Rydberg blockade on a 22-site patch of the kagome lattice, at detuning Δ = 0

22 atoms sit on a triangular grid of spacing 1 (dots are empty):
   .   .   .   1
 .   .   2   3   4
   .   .   5   .
 6   7   8   9  10
   .  11   .  12
13  14  15  16  17
   .   .  18   .
 .   .  19  20  21
   .   .   .  22
A radius of 1.9 blockades 57 pairs. No such pair may be doubly excited. In units of half the Rabi frequency, H = −Σ σˣᵢ − Δk on the allowed configurations, where k counts excited atoms and Δ = 0. Bound the lowest energy E₀.

Bounds, including those on Hψ/ψ, ⟨k⟩ and the cliques' levels, are rounded outwards (lower ones down, upper ones up). Widths come from the printed bounds.

Keeping the blockade only inside the cliques {1,2,3}, {4,10}, {5,8,9}, {6,7,11}, {12,15,16}, {13,14}, {17,18,21}, {19,20,22} enlarges the space, which can only lower the energy. Each clique is then a superatom whose drive grows as √size, with lowest level −√3 > −1.733 and −√2 > −1.415, so E₀ ≥ −6×1.733 − 2×1.415 = −13.228.

Off-diagonal elements are ≤ 0, so E₀ ≥ min Hψ/ψ for any ψ > 0 (Barta). The N(k) configurations with k excitations leave at most F(k) atoms free to be excited. Take ψ = 0.6ᵏ. Then Hψ/ψ (last column) is lowest for an excited set that leaves the most free:
k | N | such a set | its free atoms | F | −k/0.6 − 0.6F ≥
0 | 1 | {} | {1…22} | 22 | −13.2
1 | 22 | {1} | {5…22} | 18 | −12.47
2 | 174 | {2,4} | {6,7,9,11…22} | 15 | −12.34
3 | 628 | {2,7,13} | {4,9,10,12,15…22} | 12 | −12.2
4 | 1087 | {2,4,7,13} | {9,12,15…22} | 10 | −12.67
5 | 882 | {2,4,7,9,13} | {15,17…22} | 7 | −12.54
6 | 334 | {2,4,7,9,13,15} | {17,20,21,22} | 4 | −12.4
7 | 58 | {2,4,7,9,13,15,17} | {20,22} | 2 | −12.87
8 | 4 | {1,6,8,10,14,16,19,21} | {} | 0 | −13.34
So this ψ gives E₀ ≥ −13.34. From above, ψ = 0.5ᵏ weights the rows by N×0.25ᵏ, mostly k = 0 (3.1%), k = 1 (17.0%), k = 2 (33.6%), k = 3 (30.3%), k = 4 (13.1%) and k = 5 (2.7%). The unrounded weights give ⟨k⟩ ≥ 2.424, so E₀ ≤ −(2/0.5)⟨k⟩ ≤ −9.69.

Now let ψ be any function of k. Barta gives E₀ ≥ −12.46 if every ratio r(k) = ψ(k+1)/ψ(k) has F(k)r(k) ≤ 12.46 − k/r(k−1). Rounding each down:
  r(0) = 12.46/22 → 0.5663
  r(1) = (12.46 − 1/0.5663)/18 → 0.5941
  r(2) = (12.46 − 2/0.5941)/15 → 0.6062
  r(3) = (12.46 − 3/0.6062)/12 → 0.6259
  r(4) = (12.46 − 4/0.6259)/10 → 0.6069
  r(5) = (12.46 − 5/0.6069)/7 → 0.603
  r(6) = (12.46 − 6/0.603)/4 → 0.6274
  r(7) = (12.46 − 7/0.6274)/2 → 0.6514
and finally 12.46 − 8/0.6514 ≈ 0.18 ≥ 0. This is a tridiagonal eigenproblem with squared off-diagonals (k+1)F(k) = 22, 36, 45, 48, 50, 42, 28, 16. Rayleigh's upper bound replaces F(k) by its mean (k+1)N(k+1)/N(k), giving 22, 2²×174/22 ≈ 31.6, 3²×628/174 ≈ 32.5, 4²×1087/628 ≈ 27.7, 5²×882/1087 ≈ 20.3, 6²×334/882 ≈ 13.6, 7²×58/334 ≈ 8.51, 8²×4/58 ≈ 4.41.

Or each excited atom brings its own factor:
atoms | neighbours | factor | true occupation ≈
1, 22 | 1: {2,3,4} | 0.55 | 0.15
6, 13 | 6: {7,11,13} | 0.64 | 0.20
2, 19 | 2: {1,3,5,8} | 0.64 | 0.19
4, 21 | 4: {1,3,5,10} | 0.64 | 0.17
3, 20 | 3: {1,2,4,5,9} | 0.55 | 0.08
7, 14 | 7: {5,6,8,11,14} | 0.64 | 0.15
10, 17 | 10: {4,5,9,12,17} | 0.64 | 0.13
12 | 12: {8,9,10,15,16,17} | 0.44 | 0.07
5, 18 | 5: {2,3,4,7,8,9,10} | 0.44 | 0.04
8, 15 | 8: {2,5,7,9,11,12,15} | 0.64 | 0.09
9, 16 | 9: {3,5,8,10,11,12,16} | 0.64 | 0.12
11 | 11: {6,7,8,9,13,14,15,16} | 0.44 | 0.02
Of the 3190 configurations, none is worse than the first of these three:
  none excited, all free: −4×0.55 − 14×0.64 − 4×0.44 ≥ −12.920
  {2,4,7,9,13,15,17,20} excited, none free: −7/0.64 − 1/0.55 ≥ −12.756
  {1,6,8,10,14,16,19,21} excited, none free: −1/0.55 − 7/0.64 ≥ −12.756
So E₀ ≥ −12.920, against −13.34 with one factor.

Barta's and Rayleigh's bounds, each optimized separately, with parameters counted after symmetry and widths relative to the 9.9561 that driving provably gains:
  ψ(k), from the two tridiagonal eigenvalues (8 parameters): [−12.4594, −9.7304], 27%
  a factor per excited atom (12 parameters): [−12.8349, −9.8562], 30%
  × a function of k (19 parameters, 0.1 s): [−11.5726, −9.8768], 17%
  × a factor per free atom (31 parameters, 0.3 s): [−10.2978, −9.9457], 3.5%
  × pair factors at distance 2 in the blockade graph (72 parameters, 3 s): [−10.0793, −9.9531], 1.3%
  eigenvector (all 3190 configurations): [−9.9562, −9.9561]

Eigenvectors also give E₀ ≥ −9.3099 at Δ = −0.25 and −10.6834 at 0.25. By concavity in Δ, the ground state's ⟨k⟩ lies between 4(9.9561 − 9.3099) = 2.5848 and 4(10.6834 − 9.9561) = 2.9092.